Ground-state bootstrap of a Fermi–Pasta–Ulam–Tsingou chain with fixed ends

On the whole of ℝ⁴, with ħ = 1, H = ½(p_x² + p_y² + p_z² + p_w²) + V and
  V = 0.1[x³ + (y − x)³ + (z − y)³ + (w − z)³ − w³] + 0.5[x⁴ + (y − x)⁴ + (z − y)⁴ + (w − z)⁴ + w⁴].
Bound the ground energy E₀ on both sides.

Bounds, including derived ones, are rounded outwards (lower ones down, upper ones up). Widths and growth factors come from the printed numbers, and keep two significant digits.

Expanded, V = x⁴ − 2x³y + 3x²y² − 2xy³ + y⁴ − 2y³z + 3y²z² − 2yz³ + z⁴ − 2z³w + 3z²w² − 2zw³ + w⁴ + 0.3x²y − 0.3xy² + 0.3y²z − 0.3yz² + 0.3z²w − 0.3zw². The ground state is invariant under (x, y, z, w) → (−w, −z, −y, −x). The partial derivatives of V are
  V_x = 4x³ − 6x²y + 6xy² − 2y³ + 0.6xy − 0.3y²
  V_y = −2x³ + 6x²y − 6xy² + 4y³ − 6y²z + 6yz² − 2z³ + 0.3x² − 0.6xy + 0.6yz − 0.3z²
  V_z = −2y³ + 6y²z − 6yz² + 4z³ − 6z²w + 6zw² − 2w³ + 0.3y² − 0.6yz + 0.6zw − 0.3w²
  V_w = −2z³ + 6z²w − 6zw² + 4w³ + 0.3z² − 0.6zw
Stationarity, ⟨[H, O]⟩ = 0, gives
  O = xp_x: ⟨p_x²⟩ = 4⟨x⁴⟩ − 6⟨x³y⟩ + 6⟨x²y²⟩ − 2⟨xy³⟩ + 0.6⟨x²y⟩ − 0.3⟨xy²⟩
  O = yp_y: ⟨p_y²⟩ = −2⟨x³y⟩ + 6⟨x²y²⟩ − 6⟨xy³⟩ + 4⟨y⁴⟩ − 6⟨y³z⟩ + 6⟨y²z²⟩ − 2⟨yz³⟩ + 0.3⟨x²y⟩ − 0.6⟨xy²⟩ + 0.6⟨y²z⟩ − 0.3⟨yz²⟩
  O = p_x: 4⟨x³⟩ − 6⟨x²y⟩ + 6⟨xy²⟩ − 2⟨y³⟩ + 0.6⟨xy⟩ − 0.3⟨y²⟩ = 0
  O = p_y: −2⟨x³⟩ + 6⟨x²y⟩ − 6⟨xy²⟩ + 4⟨y³⟩ − 6⟨y²z⟩ + 6⟨yz²⟩ − 2⟨z³⟩ + 0.3⟨x²⟩ − 0.6⟨xy⟩ + 0.6⟨yz⟩ − 0.3⟨z²⟩ = 0
  O = xp_y − yp_x: −2⟨x⁴⟩ + 2⟨x³y⟩ − 2⟨xy³⟩ − 6⟨xy²z⟩ + 6⟨xyz²⟩ − 2⟨xz³⟩ + 2⟨y⁴⟩ + 0.3⟨x³⟩ − 0.6⟨x²y⟩ − 0.6⟨xy²⟩ + 0.6⟨xyz⟩ − 0.3⟨xz²⟩ + 0.3⟨y³⟩ = 0
  O = xp_z − zp_x: −4⟨x³z⟩ + 6⟨x²yz⟩ − 2⟨xy³⟩ − 6⟨xyz²⟩ + 4⟨xz³⟩ − 6⟨xz²w⟩ + 6⟨xzw²⟩ − 2⟨xw³⟩ + 2⟨y³z⟩ + 0.3⟨xy²⟩ − 1.2⟨xyz⟩ + 0.6⟨xzw⟩ − 0.3⟨xw²⟩ + 0.3⟨y²z⟩ = 0
So E₀ = ⟨ε⟩, with ε = 3x⁴ − 6x³y + 9x²y² − 6xy³ + 3y⁴ − 6y³z + 9y²z² − 6yz³ + 3z⁴ − 6z³w + 9z²w² − 6zw³ + 3w⁴ + 0.75x²y − 0.75xy² + 0.75y²z − 0.75yz² + 0.75z²w − 0.75zw².

Every state has ⟨O†O⟩ ≥ 0, and the ground state also has ⟨O†[H, O]⟩ ≥ 0, as O cannot lower its energy. For O = ∂_x + W, with a polynomial W, these are ⟨P⟩ ≥ 0 and ⟨N⟩ ≥ 0, where
  P = xV_x + W² − W_x, N = ½V_xx − 2WV_x + 0.5|∇W|², and likewise in the other variables.

From below:
  O = ∂_x + 1.4x − 0.4y − 0.1z + 0.1xy − 0.1y²: P₁ = 4x⁴ − 6x³y + 6.01x²y² − 2.02xy³ + 0.01y⁴ + 0.88x²y − 0.66xy² − 0.02xyz + 0.08y³ + 0.02y²z + 1.96x² − 1.12xy − 0.28xz + 0.16y² + 0.08yz + 0.01z² − 0.1y − 1.4
  O = ∂_y − 0.4x + 1.4y − 0.5z − 0.1w + 0.1x² − 0.1xy + 0.1yz − 0.1z²: P₂ = 0.01x⁴ − 2.02x³y + 6.01x²y² + 0.02x²yz − 0.02x²z² − 6xy³ − 0.02xy²z + 0.02xyz² + 4y⁴ − 6y³z + 6.01y²z² − 2.02yz³ + 0.01z⁴ − 0.08x³ + 0.66x²y − 0.1x²z − 0.02x²w − 0.88xy² + 0.02xyz + 0.02xyw + 0.08xz² + 0.88y²z − 0.68yz² − 0.02yzw + 0.1z³ + 0.02z²w + 0.16x² − 1.12xy + 0.4xz + 0.08xw + 1.96y² − 1.4yz − 0.28yw + 0.25z² + 0.1zw + 0.01w² + 0.1x − 0.1z − 1.4
  O = ∂_z − 0.1x − 0.5y + 1.4z − 0.4w + 0.1y² − 0.1yz + 0.1zw − 0.1w²: P₃ = 0.01y⁴ − 2.02y³z + 6.01y²z² + 0.02y²zw − 0.02y²w² − 6yz³ − 0.02yz²w + 0.02yzw² + 4z⁴ − 6z³w + 6.01z²w² − 2.02zw³ + 0.01w⁴ − 0.02xy² + 0.02xyz − 0.02xzw + 0.02xw² − 0.1y³ + 0.68y²z − 0.08y²w − 0.88yz² − 0.02yzw + 0.1yw² + 0.88z²w − 0.66zw² + 0.08w³ + 0.01x² + 0.1xy − 0.28xz + 0.08xw + 0.25y² − 1.4yz + 0.4yw + 1.96z² − 1.12zw + 0.16w² + 0.1y − 0.1w − 1.4
  O = ∂_w − 0.1y − 0.4z + 1.4w + 0.1z² − 0.1zw: P₄ = 0.01z⁴ − 2.02z³w + 6.01z²w² − 6zw³ + 4w⁴ − 0.02yz² + 0.02yzw − 0.08z³ + 0.66z²w − 0.88zw² + 0.01y² + 0.08yz − 0.28yw + 0.16z² − 1.12zw + 1.96w² + 0.1z − 1.4
  ε − 0.5P₁ − 0.5P₂ − 0.5P₃ − 0.5P₄ = 0.995x⁴ − 1.99x³y + 2.99x²y² − 0.01x²yz + 0.01x²z² − 1.99xy³ + 0.01xy²z − 0.01xyz² + 0.99y⁴ − 1.99y³z + 2.99y²z² − 0.01y²zw + 0.01y²w² − 1.99yz³ + 0.01yz²w − 0.01yzw² + 0.99z⁴ − 1.99z³w + 2.99z²w² − 1.99zw³ + 0.995w⁴ + 0.04x³ − 0.02x²y + 0.05x²z + 0.01x²w + 0.03xy² − 0.01xyz − 0.01xyw − 0.04xz² + 0.01xzw − 0.01xw² + 0.01y³ − 0.04y²z + 0.04y²w + 0.04yz² + 0.01yzw − 0.05yw² − 0.01z³ − 0.03z²w + 0.02zw² − 0.04w³ − 1.065x² + 1.07xy + 0.08xz − 0.08xw − 1.19y² + 1.32yz + 0.08yw − 1.19z² + 1.07zw − 1.065w² − 0.05x + 0.05w + 2.8
This is 1.95 plus a sum of squares, whose exact Gram matrix has size 15.
Hence E₀ ≥ 1.95.

From above:
  O = ∂_x + 3x − 0.1y − 0.1z − 0.1w: N₅ = −24x⁴ + 36.8x³y + 0.8x³z + 0.8x³w − 37.2x²y² − 1.2x²yz − 1.2x²yw + 13.2xy³ + 1.2xy²z + 1.2xy²w − 0.4y⁴ − 0.4y³z − 0.4y³w − 3.6x²y + 1.92xy² + 0.12xyz + 0.12xyw − 0.06y³ − 0.06y²z − 0.06y²w + 6x² − 6xy + 3y² + 0.3y + 4.515
  O = ∂_y − 0.1x + 3.1y − 0.1w: N₆ = −0.4x⁴ + 13.6x³y − 0.4x³w − 38.4x²y² + 1.2x²yw + 38xy³ − 1.2xy²z − 1.2xy²w + 1.2xyz² − 0.4xz³ − 24.8y⁴ + 37.2y³z + 0.8y³w − 37.2y²z² − 1.2y²zw + 12.4yz³ + 1.2yz²w − 0.4z³w + 0.06x³ − 1.98x²y + 0.06x²w + 3.72xy² + 0.12xyz − 0.12xyw − 0.06xz² − 3.72y²z + 1.86yz² + 0.12yzw − 0.06z²w + 3x² − 6xy + 6y² − 6yz + 3z² − 0.3x + 0.3z + 4.815
  O = ∂_z − 0.1x + 3.1z − 0.1w: N₇ = −0.4xy³ + 1.2xy²z − 1.2xyz² + 0.8xz³ − 1.2xz²w + 1.2xzw² − 0.4xw³ + 12.4y³z − 0.4y³w − 37.2y²z² + 1.2y²zw + 37.2yz³ − 1.2yz²w − 24.8z⁴ + 38z³w − 38.4z²w² + 13.6zw³ − 0.4w⁴ + 0.06xy² − 0.12xyz + 0.12xzw − 0.06xw² − 1.86y²z + 0.06y²w + 3.72yz² − 0.12yzw − 3.72z²w + 1.98zw² − 0.06w³ + 3y² − 6yz + 6z² − 6zw + 3w² − 0.3y + 0.3w + 4.815
  O = ∂_w − 0.1x − 0.1y − 0.1z + 3w: N₈ = −0.4xz³ + 1.2xz²w − 1.2xzw² + 0.8xw³ − 0.4yz³ + 1.2yz²w − 1.2yzw² + 0.8yw³ − 0.4z⁴ + 13.2z³w − 37.2z²w² + 36.8zw³ − 24w⁴ + 0.06xz² − 0.12xzw + 0.06yz² − 0.12yzw + 0.06z³ − 1.92z²w + 3.6zw² + 3z² − 6zw + 6w² − 0.3z + 4.515
  −ε − 0.17N₅ − 0.17N₆ − 0.17N₇ − 0.17N₈ − 0.02V_x + 0.02V_w = 1.148x⁴ − 2.568x³y − 0.136x³z − 0.068x³w + 3.852x²y² + 0.204x²yz − 2.636xy³ − 0.204xy²z − 0.068xw³ + 1.284y⁴ − 2.364y³z + 3.648y²z² − 2.364yz³ − 0.204yz²w + 0.204yzw² − 0.136yw³ + 1.284z⁴ − 2.636z³w + 3.852z²w² − 2.568zw³ + 1.148w⁴ − 0.0902x³ + 0.3186x²y − 0.0102x²w − 0.339xy² − 0.0204xyz + 0.0102xw² + 0.0502y³ + 0.2088y²z − 0.2088yz² + 0.0204yzw − 0.0502z³ + 0.339z²w − 0.3186zw² + 0.0902w³ − 1.53x² + 2.028xy − 2.034y² + 2.04yz − 2.034z² + 2.028zw − 1.53w² + 0.051x − 0.051w − 3.1722
This is −4.8 plus a sum of squares, whose exact Gram matrix has size 15.
Hence E₀ ≤ 4.8.

Give weight 1 to x, y, z and w and weight 2 to each momentum. Both conditions, for all O up to a total weight, and stationarity, for products of two such O, form a semidefinite program in the moments. Its least and greatest ⟨H⟩ bound E₀, and its duals are checked exactly. The width between the bounds is relative to the zero-point energy, E₀ − min V ≈ 2.91.

constraints | free moments | lower | upper | width | seconds
⟨V⟩ with position moments only | 37 | −0.0001 | none | — | 0.05
weight 2, without ⟨O†[H, O]⟩ ≥ 0 | 33 | 2.05 | none | — | 0.09
weight 2 (19 operators) | 53 | 2.05 | 4.26 | 0.76 | 0.1
weight 3 (55 operators) | 205 | 2.9005 | 2.991 | 0.031 | 4

Trial states give E₀ ≤ 3.25 (Hartree product) and E₀ ≤ 2.9079 (15 oscillator states a variable). The bootstrap's upper bound passes the first at weight 3.

With constraints left out at weight 3, each bound's distance from the opposite end of the best interval, [2.9005, 2.9079], grows by the factor in brackets:

restriction | lower | upper
no O above weight 2 mixes variables | 2.55 (×48) | 3.48 (×6.4)
⟨O†[H, O]⟩ ≥ 0 only to weight 2, stationarity kept | 2.05 (×120) | 4.26 (×15)
⟨O†O⟩ only to weight 2 | 2.05 (×120) | 4.26 (×15)
no O of weight 3 acts on x or w | 2.38 (×71) | 3.84 (×10)
no O of weight 3 acts on y or z | 2.37 (×73) | 3.86 (×11)

The same constraints bound other means. The further columns are uncertified.

mean of | certified at weight 3 | a loose optimum at weight 2, without ⟨O†[H, O]⟩ ≥ 0 | Hartree product state
x | [−0.006, 0.023] | 0.0091 | 0.020
y | [−0.007, 0.012] | 0.0029 | 0.0054
x² | [0.297, 0.317] | 0.43 | 0.25
y² | [0.328, 0.357] | 0.50 | 0.22
xy | [0.109, 0.128] | 0.17 | 0.00011
yw | [0.054, 0.074] | 0.099 | −0.00011
x⁴ | [0.258, 0.277] | 0.19 | 0.17
p_x² | [0.952, 0.986] | 0.68 | 1.02

The covariance of x and y is in [0.108, 0.129], so they are correlated. O = 0.69x + y + z + 0.69w − 0.02x² − 0.01xy + 0.01zw + 0.02w² has zero mean, ⟨O[H, O]⟩ ≤ 1.4772 and ⟨O²⟩ ≥ 1.7061, so E₁ − E₀ ≤ 0.866 (diagonalization gives 0.828). The variance of y is at least 0.327, so the dipole sum rule makes its polarizability at least 4 × 0.327² ≥ 0.427.